Ising model on the pyrochlore lattice, with J₁, J₂, J₃, J₄ and h

The infinite pyrochlore lattice has sites (0,0,0), (1,1,0), (1,0,1), (0,1,1), repeated with periods (2,2,0), (2,0,2) and (0,2,2), with metric R² = x² + y² + z². Each site has a spin σ = ±1, and H = Σ J σᵢσⱼ − Σ h σᵢ, counting each pair once, with couplings labelled by symmetry class.

class | R² | example | pairs per site
1 | 2 | (0,0,0) to (1,1,0) | 3
2 | 6 | (0,0,0) to (2,−1,1) | 6
3 | 8 | (0,0,0) to (−2,2,0), no site at its midpoint | 3
4 | 10 | (0,0,0) to (−3,1,0) | 6

Bound the ground-state energy per site, E₀, for (J₁, J₂, J₃, J₄, h) = (3, 1, 1, −2, 12), (3, −1, −2, −1, 1), (20, 8, 5, 6, 269), (5, 3, 3, 2, 27) and (4, 2, 2, 1, 3).

With spatial averages M = ⟨σ⟩ and C = ⟨σᵢσⱼ⟩, the energy per site is E = 3J₁C₁ + 6J₂C₂ + 3J₃C₃ + 6J₄C₄ − hM. An inequality that holds in every state of a small cluster can be averaged over all the cluster's symmetry images. That makes it a linear constraint on these moments in any configuration, periodic or not. Below, a, b, c, … are the values on a cluster's sites, in order, and brackets give the classes of their pairs. Each step adds a constraint that the last optimum violates, and minimizes E again. The steps were picked from a wider search, with the final certificate known.

For (3, 1, 1, −2, 12), E = −12M + 9C₁ + 6C₂ + 3C₃ − 12C₄. Term by term, E ≥ −42 at the moments (M, C₁, C₂, C₃, C₄) = (1, −1, −1, −1, 1).
On the pair a (0,0,0), b (2,−1,1) [in class 2], L₁ = ⟨(1−a)(1−b)⟩ = 1 − 2M + C₂ ≥ 0. It was −2 at the last optimum; now linear programming gives E ≥ −30 at (1, −1, 1, −1, 1).
On (0,0,0), (1,1,0) [in class 1], L₂ = ⟨(1−a)(1−b)⟩ = 1 − 2M + C₁ ≥ 0. It was −2, but (0, −1, −1, −1, 1) still reaches −30.
On the triangle a (0,0,0), b (−3,1,0), c (0,1,1) [ac in class 1; ab, bc in 4], ⟨(a−b+c)²⟩ = 3 + 2C₁ − 4C₄ ≥ 1, as the sum is odd, so L₃ = 1 + C₁ − 2C₄ ≥ 0. It was −2; now E ≥ −18 at (0, −1, −1, −1, 0).
On (2,2,0), (1,0,1), (3,1,2) [all pairs in class 2], (a+b+c)² ≥ 1 gives L₄ = 1 + 3C₂ ≥ 0. It was −2; now E ≥ −16 at (1/3, −1/3, −1/3, −1, 1/3).
On (0,0,0), (−2,2,0), (−2,0,2) [all pairs in class 3], (a+b+c)² ≥ 1 gives L₅ = 1 + 3C₃ ≥ 0. It was −2; now E ≥ −14 at (1/3, −1/3, −1/3, −1/3, 1/3).
On the tetrahedron a (0,0,0), b (−2,2,0), c (0,1,1), d (−2,0,2) [ac in 1; bc, cd in 2; ab, ad, bd in 3], ⟨(a+b+c+d−1)²⟩ = 5 − 8M + 2C₁ + 4C₂ + 6C₃ ≥ 1, so L₆ = 2 − 4M + C₁ + 2C₂ + 3C₃ ≥ 0. It was −4/3; now E ≥ −38/3 at (1/3, −1/3, −1/3, 1/9, 1/3).
On the tetrahedron a (−1,−1,0), b (0,0,0), c (1,0,1), d (0,1,1) [ab, bc, bd, cd in 1; ac, ad in 2], ⟨(a+b+c+d−1)²⟩ = 5 − 8M + 8C₁ + 4C₂ ≥ 1, so L₇ = 1 − 2M + 2C₁ + C₂ ≥ 0. It was −2/3; now E ≥ −12 at (1/2, 0, 0, 0, 1/2).
On a (1,1,0), b (2,2,0), c (1,0,1), d (2,0,2), e (0,2,2) [ab, ac, cd in 1; ad, ae, bc, ce in 2; bd, be, de in 3], ⟨(a+b+c+d+e−2)²⟩ = 9 − 20M + 6C₁ + 8C₂ + 6C₃ ≥ 1, so L₈ = 4 − 10M + 3C₁ + 4C₂ + 3C₃ ≥ 0. It was −1; now E ≥ −34/3 at (1/3, 0, −1/3, 2/9, 1/2).
The certificate is E + 34/3 = L₁ + 6L₃ + (1/3)L₄ + L₈, in which no term is negative. From above, a search of periodic cells suggests σ = −1 only where z ≡ 0 mod 3 (12-site cell). Per cell 16 of 36, 48 of 72, 16 of 36 and 16 of 72 pairs are antiparallel, and the moments are (1/3, 1/9, −1/3, 1/9, 5/9), so E₀ = −34/3.
Relative to the ordering energy (a uniformly random configuration’s energy minus this one’s), 34/3, the gap went 271%, 165%, 165%, 59%, 41%, 24%, 12%, 5.9%, 0, and dropping one constraint reopens it to 9.4% (L₁), 59% (L₃), 5.9% (L₄) or 5.9% (L₈). The simpler choice of σ = −1 only at (0,0,0), (1,4,1), with periods (2,0,2), (0,2,2), (2,2,−4) (8-site cell) has moments (1/2, 0, 1/6, 1/3, 1/3), so the certificate's nonzero terms are L₁ = 1/6, L₃ = 1/3, L₄ = 3/2 and L₈ = 2/3, and it lies 1/6 + 6·(1/3) + (1/3)·(3/2) + 2/3 = 10/3 above the lower bound.

For (3, −1, −2, −1, 1), E = −M + 9C₁ − 6C₂ − 6C₃ − 6C₄. With L₁ to L₈, E ≥ −21 at (0, −1, 1, 1, 0).
On (3,−1,0), (0,0,0), (1,1,0) [bc in 1; ac in 3; ab in 4], (b+c−a)² ≥ 1 gives L₉ = 1 + C₁ − C₃ − C₄ ≥ 0. It was −1; now E ≥ −15 at (0, −1, 1, 1, −1).
On (0,0,0), (1,1,0), (2,−1,1) [ab in 1; ac, bc in 2], (a+b−c)² ≥ 1 gives L₁₀ = 1 + C₁ − 2C₂ ≥ 0. It was −2; now E ≥ −10 at (1, 1, 1, 1, 1).
The certificate is E + 10 = (1/2)L₂ + (1/2)L₃ + 5L₉ + 3L₁₀ + (1 − C₃). Take σ = +1 everywhere. Per cell 0 of 12, 0 of 24, 0 of 12 and 0 of 24 pairs are antiparallel, which matches the optimum, so E₀ = −10.
Relative to the ordering energy, 10, the gap went 110%, 50%, 0, and dropping one constraint reopens it to 45% (L₉) or 50% (L₁₀). Dropping just L₂ or L₃ costs nothing. For general couplings the multipliers are h/2 on L₂, (h − 6J₁ − 6J₂ − 12J₄)/2 on L₃, 6J₁ + 6J₂ + 6J₄ − h on L₉, −3J₂ on L₁₀ and h − 6J₁ − 6J₂ − 3J₃ − 6J₄ on (1 − C₃). Varying h alone, the proof holds for 0 ≤ h ≤ 6.

For (20, 8, 5, 6, 269), E = −269M + 60C₁ + 48C₂ + 15C₃ + 36C₄. With L₁ to L₁₀, E ≥ −202 at (1, 1, 1, −1/3, −1).
On (0,0,0), (−3,1,0) [in class 4], L₁₁ = ⟨(1−a)(1−b)⟩ = 1 − 2M + C₄ ≥ 0. It was −2; now E ≥ −130 at (1, 1, 1, −1/3, 1).
On (0,0,0), (−2,2,0) [in class 3], L₁₂ = ⟨(1−a)(1−b)⟩ = 1 − 2M + C₃ ≥ 0. It was −4/3; now E ≥ −648/5 at (3/5, 1/5, 1/5, 1/5, 1/5).
On a (3,−1,0), b (4,0,0), c (1,1,0), d (2,2,0), e (2,−1,1), f (1,0,1), g (4,1,1), k (3,2,1), add these lines, whose means follow the arrows:
  −5(a + b + c + d + e + f + g + k) → −40M
  ab + ae + bg + cd + cf + dk + ef + gk → 8C₁
  af + ag + be + bk + ce + ck + df + dg → 8C₂
  ac + bd + eg + fk → 4C₃
  ad + ak + bc + bf + cg + de + ek + fg → 8C₄
Over 2⁸ states the least sum is −16, so L₁₃ = 4 − 10M + 2C₁ + 2C₂ + C₃ + 2C₄ ≥ 0. It was −3/5; now E ≥ −489/4 at (3/4, 1/2, 1/2, 1/2, 1/2).
On a (1,1,0), b (2,2,0), c (1,0,1), d (0,1,1), e (3,2,1), f (2,3,1), g (2,0,2), k (3,1,2), l (2,1,3), add:
  −6(a + b + c + d + e + f + g + k + l) → −54M
  ab + ac + ad + be + bf + cd + cg + ef + ek + gk + gl + kl → 12C₁
  ae + af + ag + bc + bd + bk + ck + cl + dg + eg + el + fk → 12C₂
  ak + bg + ce + df + dl + fl → 6C₃
  al + bl + cf + de + dk + fg → 6C₄
Over 2⁹ states the least sum is −22, so L₁₄ = 11 − 27M + 6C₁ + 6C₂ + 3C₃ + 3C₄ ≥ 0. It was −1/4; now E ≥ −364/3 at (2/3, 1/3, 1/3, 2/3, 1/3).
The certificate is E + 364/3 = 18L₁ + 30L₂ + 17L₁₁ + 4L₁₃ + (11/3)L₁₄. Take σ = −1 only where 5x + 3y + z ≡ 2, 6 mod 12 (12-site cell). Per cell 12 of 36, 24 of 72, 6 of 36 and 24 of 72 pairs are antiparallel, which matches the optimum, so E₀ = −364/3.
Relative to the ordering energy, 364/3, the gap went 66%, 7.1%, 6.8%, 0.76%, 0, and dropping one constraint reopens it to 3.8% (L₁), 3.9% (L₂), 5.5% (L₁₁), 0.55% (L₁₃) or 0.76% (L₁₄). For general couplings the multipliers are 6J₂ − 6J₃ on L₁, 3J₁ − 6J₃ on L₂, h − 6J₁ − 12J₂ − 6J₄ on L₁₁, 6J₁ + 12J₂ − 3J₃ + 12J₄ − h on L₁₃ and (6J₃ + h − 6J₁ − 12J₂ − 12J₄)/3 on L₁₄. Varying h alone, the proof holds for 258 ≤ h ≤ 273. Below 258 the structure is beaten by σ = −1 only where x + y + z ≡ 0 mod 4 (4-site cell), with moments (1/2, 0, 0, 1, 0).

For (5, 3, 3, 2, 27), E = −27M + 15C₁ + 18C₂ + 9C₃ + 12C₄. With L₁ to L₁₄, E ≥ −26 at (0, −1/3, −1/3, −1/3, −1).
On the sites of L₃, (a+b+c)² ≥ 1 gives L₁₅ = 1 + C₁ + 2C₄ ≥ 0. It was −4/3; now E ≥ −39/2 at (1/6, −1/6, −1/3, −1/6, −5/12).
On the tetrahedron a (0,0,0), b (−3,1,0), c (−3,0,1), d (0,1,1) [ad, bc in 1; ab, ac, bd, cd in 4], ⟨(a+b+c+d−1)²⟩ = 5 − 8M + 4C₁ + 8C₄ ≥ 1, so L₁₆ = 1 − 2M + C₁ + 2C₄ ≥ 0. It was −1/3; now E ≥ −18 at (0, −1/3, −1/3, −1/3, −1/3).
On the sites of L₁₃, add:
  −(a + b + c + d + e + f + g + k) → −8M
  ab + ae + bg + cd + cf + dk + ef + gk → 8C₁
  af + ag + be + bk + ce + ck + df + dg → 8C₂
  ac + bd + eg + fk → 4C₃
  ad + ak + bc + bf + cg + de + ek + fg → 8C₄
Over 2⁸ states the least sum is −4, so L₁₇ = 1 − 2M + 2C₁ + 2C₂ + C₃ + 2C₄ ≥ 0. It was −4/3; now E ≥ −99/8 at (3/8, 0, −1/4, 1/4, 0).
On a (1,1,0), b (2,2,0), c (1,0,1), d (0,1,1), e (3,2,1), f (2,3,1), g (2,0,2), k (3,1,2), l (0,2,2), m (1,3,2), o (2,1,3), p (1,2,3), add:
  −3(a + b + c + d + e + f + g + k + l + m + o + p) → −36M
  ab + ac + ad + be + bf + cd + cg + dl + ef + ek + fm + gk + go + ko + lm + lp + mp + op → 18C₁
  ae + af + ag + al + bc + bd + bk + bm + ck + cl + co + dg + dm + dp + eg + em + eo + fk + fl + fp + gp + kp + lo + mo → 24C₂
  ak + am + bg + bl + ce + cp + df + do + ep + fo + gl + km → 12C₃
  ao + ap + bo + bp + cf + cm + de + dk + el + fg + gm + kl → 12C₄
Over 2¹² states the least sum is −10, so L₁₈ = 5 − 18M + 9C₁ + 12C₂ + 6C₃ + 6C₄ ≥ 0. It was −13/4; now E ≥ −17/2 at (1/6, −7/15, 4/15, −1/15, −1/10).
The certificate is E + 17/2 = (3/4)L₁₆ + (3/2)L₁₇ + (5/4)L₁₈. Take σ = −1 only at (1,0,1), (0,1,1), (1,2,3), (0,3,3), (0,1,5), with periods (2,0,2), (0,4,0), (−2,2,4) (12-site cell). Per cell 22 of 36, 44 of 72, 6 of 36 and 44 of 72 pairs are antiparallel, and the moments are (1/6, −2/9, −2/9, 2/3, −2/9), so E₀ = −17/2.
Relative to the ordering energy, 17/2, the gap went 206%, 129%, 112%, 46%, 0, and dropping one constraint reopens it to 5.9% (L₁₆), 5.9% (L₁₇) or 46% (L₁₈). The simpler choice of σ = −1 only where z ≡ 0 mod 2 (4-site cell) has moments (0, −1/3, −1/3, 1, −1/3), so the certificate's nonzero term is L₁₈ = 2, and it lies (5/4)·2 = 5/2 above the lower bound.

For (4, 2, 2, 1, 3), E = −3M + 12C₁ + 12C₂ + 6C₃ + 6C₄. With L₁ to L₁₈, E ≥ −15 at (−1, −1, −1/3, −1/3, 0).
On (0,0,0), (1,1,0), (1,0,1) [all pairs in class 1], (a+b+c)² ≥ 1 gives L₁₉ = 1 + 3C₁ ≥ 0. It was −2; now E ≥ −10 at (−2/3, −1/3, −1/3, −1/3, −1/3).
On the sites of L₁₄, add:
  ab + ac + ad + be + bf + cd + cg + ef + ek + gk + gl + kl → 12C₁
  ae + af + ag + bc + bd + bk + ck + cl + dg + eg + el + fk → 12C₂
  ak + bg + ce + df + dl + fl → 6C₃
  al + bl + cf + de + dk + fg → 6C₄
Over 2⁹ states the least sum is −4, so L₂₀ = 2 + 6C₁ + 6C₂ + 3C₃ + 3C₄ ≥ 0. It was −4; now E ≥ −13/3 at (1/9, −1/3, −1/9, −1/9, 1/3).
On the sites of L₁₈, add:
  −(a + b + c + d + e + f + g + k + l + m + o + p) → −12M
  ab + ac + ad + be + bf + cd + cg + dl + ef + ek + fm + gk + go + ko + lm + lp + mp + op → 18C₁
  ae + af + ag + al + bc + bd + bk + bm + ck + cl + co + dg + dm + dp + eg + em + eo + fk + fl + fp + gp + kp + lo + mo → 24C₂
  ak + am + bg + bl + ce + cp + df + do + ep + fo + gl + km → 12C₃
  ao + ap + bo + bp + cf + cm + de + dk + el + fg + gm + kl → 12C₄
Over 2¹² states the least sum is −6, so L₂₁ = 1 − 2M + 3C₁ + 4C₂ + 2C₃ + 2C₄ ≥ 0. It was −2/9; now E ≥ −4 at (0, −1/3, −1/3, 1/3, 1/3).
The certificate is E + 4 = (1/2)L₁₉ + L₂₀ + (3/2)L₂₁. Take σ = −1 only where z ≡ 0 mod 2 (4-site cell). Per cell 8 of 12, 16 of 24, 0 of 12 and 16 of 24 pairs are antiparallel, and the moments are (0, −1/3, −1/3, 1, −1/3), so E₀ = −4.
Relative to the ordering energy, 4, the gap went 275%, 150%, 8.3%, 0, and dropping one constraint reopens it to 7.1% (L₁₉), 75% (L₂₀) or 8.3% (L₂₁).

The searches whose results were kept took 2 s.